The Neumann gap of a nonomino

A B · ·
C · · ·
D E · ·
F G H I

With ∂ψ/∂n = 0 on the boundary of these 9 unit squares, the continuum −∇² has λ₁ = 0. Bound λ₂. Does the Payne–Weinberger bound for convex regions survive?

Bounds are rounded outwards (lower ones down, upper ones up). Widths and ratios come from the printed bounds.

Let m be the mean of ψ on a square. Over adjacent pairs, Σ(m − m′)² ≤ ∫|∇ψ|², and the variance within the squares is at most ∫|∇ψ|²/π². Adding the variances between and within them gives 1/λ₂ ≤ 1/a + 1/π², where a is the gap of the squares' graph Laplacian.

Dropping FG leaves a tree. Join every pair of squares by its path. By Cauchy–Schwarz, 9/a is at most the largest total length of the paths through one link.

link | smaller side | sizes | each side's summed distances to it | total length
DE | EGHI | 4, 5 | 6, 7 | 4×5 + 5×6 + 4×7 = 78
EG | GHI | 3, 6 | 3, 12 | 3×6 + 6×3 + 3×12 = 72
CD | ABC | 3, 6 | 3, 11 | 3×6 + 6×3 + 3×11 = 69
GH | HI | 2, 7 | 1, 18 | 2×7 + 7×1 + 2×18 = 57
AC | AB | 2, 7 | 1, 17 | 2×7 + 7×1 + 2×17 = 55
HI | I | 1, 8 | 0, 25 | 8 + 25 = 33
AB | B | 1, 8 | 0, 24 | 8 + 24 = 32
DF | F | 1, 8 | 0, 16 | 8 + 16 = 24

So a ≥ 3/26 and λ₂ ≥ 0.114. The full Laplacian has the diagonal (2, 1, 2, 3, 2, 2, 3, 2, 1). With 0.193 taken off it, the pivots are 1.81, 0.254, 0.046, −19.0, 1.86, 1.86, 1.76, 1.24, 4.2×10⁻⁵. Only D's is negative, so a > 0.193 and λ₂ ≥ 0.189. From above, try a bilinear ψ with these corner values:

 20  21  22   ·   ·
 15  18  23   ·   ·
  6   2  −4   ·   ·
 −2  −4  −9 −18 −21
 −5  −7 −12 −18 −21

Summed from A to I, ∫|∇ψ|² = (124 + 76 + 988 + 352 + 364 + 78 + 204 + 360 + 54)/6 = 1300/3, ∫ψ² = (12382 + 15910 + 4264 + 184 + 688 + 768 + 2406 + 7488 + 13716)/36 = 28903/18 and ∫ψ = 1/4. Without its mean, ψ gives λ₂ ≤ 0.270. On triangles of diameter h, Crouzeix–Raviart elements with Liu's correction, and conforming linear ones, give these lower and upper bounds:

h | edges | lower | upper | width/upper | time
1 | 63 | 0.214 | 0.271 | 21% | 10 ms
1/2 | 234 | 0.227 | 0.249 | 8.8% | 20 ms
1/4 | 900 | 0.2327 | 0.2410 | 3.4% | 30 ms
1/8 | 3528 | 0.2350 | 0.2383 | 1.4% | 0.2 s (also bounding λ₃ to λ₆)

The farthest corners are 4 apart across and 4 in height. For a convex region, Payne and Weinberger would give λ₂ ≥ π²/32 = 0.308. Here that is false: it is 1.29 times the upper bound 0.2383, and the bilinear trial state already refutes it.